An electron and a repulsive charge in a disc with a magnetic field: Temple and Lehmann bounds

In effective atomic units, H = ½(−i∇ + A)² + 1/r acts in the 2D continuum region r < 4, with ψ = 0 at r = 4. The vector potential A_φ = 0.05r describes a uniform field B = 0.1. States go as e^(imφ). Enclose E, the second level with m = −2. Levels are counted within that sector.

Bounds, including intermediate ones, are rounded outwards (lower ones down, upper ones up). Gaps and percentages come from the printed numbers.

If E < ρ ≤ E₃, the third level, then (H − E)(H − ρ) ≥ 0. That gives Temple's E ≥ ⟨H⟩ − variance/(ρ − ⟨H⟩) whenever ⟨H⟩ < ρ. Here ½(m/r + A_φ)² = 2/r² − 0.1 + 0.00125r². Since 1/r − 0.1 + 0.00125r² ≥ 0.17, and the third level without it is at least 4.219, E₃ ≥ 4.389. Rounding down, take ρ = 4.3.

Put r = 4x and write the radial function as r² f(x). On 0 < x < 1,
  Hf = [−25x f″ − 125f′ + (200 − 80x + 16x³)f]/(800x).
The measure is x⁵ dx, and f needs f(1) = 0. The first four basis functions are
  f₁ = 1 − x,  Hf₁ = (13/32)/x − 7/20 + (1/10)x + (1/50)x² − (1/50)x³
  f₂ = x − x²,  Hf₂ = −(5/32)/x + 5/8 − (7/20)x + (1/10)x² + (1/50)x³ − (1/50)x⁴
  f₃ = x² − x³,  Hf₃ = −3/8 + (29/32)x − (7/20)x² + (1/10)x³ + (1/50)x⁴ − (1/50)x⁵
  f₄ = x³ − x⁴,  Hf₄ = −(21/32)x + (5/4)x² − (7/20)x³ + (1/10)x⁴ + (1/50)x⁵ − (1/50)x⁶
i, j | ⟨fᵢ, fⱼ⟩ | ⟨fᵢ, Hfⱼ⟩ | ⟨Hfᵢ, Hfⱼ⟩
1, 1 | 1/168 | 3553/504000 | ≈0.00973388359
1, 2 | 1/252 | 26899/5544000 | ≈0.00779437572
2, 2 | 1/360 | 573/154000 | ≈0.00766415429
1, 3 | 1/360 | 26129/7392000 | ≈0.00681665305
2, 3 | 1/495 | 56387/19219200 | ≈0.00751517356
3, 3 | 1/660 | 3539/1441440 | ≈0.00790890116
1, 4 | 1/495 | 22123/8236800 | 4685723/748800000
2, 4 | 1/660 | 27311/11531520 | ≈0.00739152172
3, 4 | 1/858 | 49877/24024000 | ≈0.00814969864
4, 4 | 1/1092 | 14587/8008000 | ≈0.00867952486

The 2×2 secular equation ε² − 4.09282ε + 3.41520 ≈ 0 has roots 1.1675 and 2.9254 (rounded up), so E ≤ 2.9254. Lehmann's vector, which maximizes the Temple bound, is near
  f = f₁ − f₂ = 1 − 2x + x²,
  Hf = (9/16)/x − 39/40 + (9/20)x − (2/25)x² − (1/25)x³ + (1/50)x⁴,
with ⟨H⟩ = 5913/4400 ≈ 1.3439 and variance 0.4737. Subtracting 0.4737/2.956 ≈ 0.1603 gives E ≥ 1.183.
The 3×3 secular equation ε³ − 9.66343ε² + 25.6583ε − 18.2722 ≈ 0 has roots 1.1533, 2.7512 and 5.7591 (rounded up), so E ≤ 2.7512. Lehmann's vector is near
  f = 8f₁ − 19f₂ + 10f₃ = 8 − 27x + 29x² − 10x³,
  Hf = (199/32)/x − 737/40 + (1321/80)x − (131/25)x² + (23/50)x³ + (29/50)x⁴ − (1/5)x⁵,
with ⟨H⟩ ≈ 2.754 and variance 0.5421. Subtracting 0.5421/1.546 ≈ 0.351 gives E ≥ 2.403.
The 4×4 secular equation ε⁴ − 19.02136ε³ + 112.4669ε² − 242.6827ε + 157.6956 ≈ 0 has roots 1.1532, 2.6604, 5.0711 and 10.137 (rounded up), so E ≤ 2.6604. Lehmann's vector is near
  f = 2f₁ + 8f₂ − 29f₃ + 18f₄ = 2 + 6x − 37x² + 47x³ − 18x⁴,
  Hf = −(7/16)/x + 607/40 − (6511/160)x + (3349/100)x² − (227/25)x³ + (53/50)x⁴ + (47/50)x⁵ − (9/25)x⁶,
with ⟨H⟩ = 190537/71440 ≈ 2.6671 and variance 0.08257. Subtracting 0.08257/1.633 ≈ 0.0506 gives E ≥ 2.6165.

More polynomials close the gap, which is given relative to Δ = E₃ − E ≈ 2.08:
functions | Ritz upper | Temple with Ritz's vector | Lehmann lower | gap/Δ | seconds
2 | 3.0 | 0.2 | 1.1 | 0.91 | 0.002
3 | 2.76 | 2.29 | 2.43 | 0.16 | 0.003
4 | 2.661 | 2.520 | 2.621 | 0.019 | 0.004
5 | 2.6552 | 2.6304 | 2.6460 | 0.0044 | 0.005
7 | 2.65352 | 2.65318 | 2.65338 | 6.7e-5 | 0.009
9 | 2.65350618 | 2.65350468 | 2.65350560 | 2.8e-7 | 0.02
12 | 2.6535061553733 | 2.6535061553417 | 2.6535061553654 | 3.8e-12 | 0.03

The lower bound that each floor gives, with four functions (the last is min Hψ/ψ for a polynomial with two nodes):
floor | ρ | Lehmann
potential's minimum | 4.389 | 2.6242
local energy | 4.73 | 2.6324
At ρ = 4.3, raising the lower bound from 2.621 to 2.6535061553654 closes 81% of the 4-function gap.

Local-energy bounds on the same level as the outer wall moves:
outer wall's r | lower | upper
2.8 | 5.1863 | 5.1864
3.6 | 3.2316 | 3.2317
4 | 2.6535 | 2.6536
5.2 | 1.6297 | 1.6298